Rydberg blockade on a king's graph with vacancies (8 atoms), at detuning Δ = 0

8 atoms sit on a square grid of spacing 1 (dots are empty):
  1  .  2  .
  3  4  .  5
  6  7  8  .
A radius of 1.6 blockades 13 pairs: 1–3, 1–4, 2–4, 2–5, 3–4, 3–6, 3–7, 4–6, 4–7, 4–8, 5–8, 6–7, 7–8. No such pair may be doubly excited. In units of half the Rabi frequency, H = −Σ σˣᵢ − Δk on the allowed configurations, where k counts excited atoms and Δ = 0. Bound the lowest energy E₀.

Bounds, including those on Hψ/ψ, ⟨k⟩ and the cliques' levels, are rounded outwards (lower ones down, upper ones up). Widths come from the printed bounds.

Keeping the blockade only inside the cliques {1}, {2}, {3,4,6,7}, {5,8} enlarges the space, which can only lower the energy. Each clique is then a superatom whose drive grows as √size, with lowest level −√4 = −2, −√2 > −1.415 and −√1 = −1, so E₀ ≥ −2 − 1.415 − 2×1 = −5.415.

Off-diagonal elements are ≤ 0, so E₀ ≥ min Hψ/ψ for any ψ > 0 (Barta). The N(k) configurations with k excitations leave at most F(k) atoms free to be excited. Take ψ = 0.71ᵏ. Then Hψ/ψ (last column) is lowest for an excited set that leaves the most free:
k | N | such a set | its free atoms | F | −k/0.71 − 0.71F ≥
0 | 1 | {} | {1…8} | 8 | −5.68
1 | 8 | {1} | {2,5,6,7,8} | 5 | −4.96
2 | 15 | {1,2} | {6,7,8} | 3 | −4.95
3 | 8 | {1,2,6} | {8} | 1 | −4.94
4 | 1 | {1,2,6,8} | {} | 0 | −5.64
So this ψ gives E₀ ≥ −5.68. From above, ψ = 0.65ᵏ weights the rows by N×0.4225ᵏ ≈ 1, 3.38, 2.68, 0.603, 0.0319. The unrounded weights give ⟨k⟩ ≥ 1.387, so E₀ ≤ −(2/0.65)⟨k⟩ ≤ −4.26.

Now let ψ be any function of k. Barta gives E₀ ≥ −5.04 if every ratio r(k) = ψ(k+1)/ψ(k) has F(k)r(k) ≤ 5.04 − k/r(k−1). Rounding each down:
  r(0) = 5.04/8 → 0.63
  r(1) = (5.04 − 1/0.63)/5 → 0.69
  r(2) = (5.04 − 2/0.69)/3 → 0.713
  r(3) = (5.04 − 3/0.713)/1 → 0.832
and finally 5.04 − 4/0.832 ≈ 0.23 ≥ 0. This is a tridiagonal eigenproblem with squared off-diagonals (k+1)F(k) = 8, 10, 9, 4. Rayleigh's upper bound replaces F(k) by its mean (k+1)N(k+1)/N(k), giving 8, 2²×15/8 ≈ 7.50, 3²×8/15 ≈ 4.80, 4²×1/8 ≈ 2.00.

Or each excited atom brings its own factor:
atoms | neighbours | factor | true occupation ≈
1 | 1: {3,4} | 0.87 | 0.39
2 | 2: {4,5} | 0.82 | 0.35
5 | 5: {2,8} | 0.57 | 0.11
6 | 6: {3,4,7} | 0.72 | 0.29
8 | 8: {4,5,7} | 0.82 | 0.28
3 | 3: {1,4,6,7} | 0.39 | 0.06
7 | 7: {3,4,6,8} | 0.48 | 0.09
4 | 4: {1,2,3,6,7,8} | 0.31 | 0.01
Of the 33 configurations, none is worse than the first of these three:
  {2,3,8} excited, none free: −2/0.82 − 1/0.39 ≥ −5.004
  {1,5,7} excited, none free: −1/0.87 − 1/0.57 − 1/0.48 ≥ −4.988
  {4,5} excited, none free: −1/0.31 − 1/0.57 ≥ −4.981
So E₀ ≥ −5.004, against −5.68 with one factor.

Barta's and Rayleigh's bounds, each optimized separately, with parameters counted after symmetry and widths relative to the 4.4885 that driving provably gains:
  ψ(k), from the two tridiagonal eigenvalues (4 parameters): [−5.0310, −4.3082], 16%
  a factor per excited atom (8 parameters): [−4.9820, −4.4743], 11%
  × a function of k (11 parameters): [−4.6807, −4.4813], 4.4%
  × a factor per free atom (17 parameters): [−4.5159, −4.4881], 0.62%
  × pair factors at distance 2 in the blockade graph (24 parameters): [−4.4994, −4.4884], 0.25%
  eigenvector (all 33 configurations): [−4.4886, −4.4885]

Elsewhere ψ(k) gives [−1.73, −1.65] at Δ = −4, [−9.99, −9.08] at Δ = 2 and [−80.21, −80.10] at Δ = 20. For large Δ the ends approach −4Δ − 4/Δ and −4Δ − 2.00/Δ.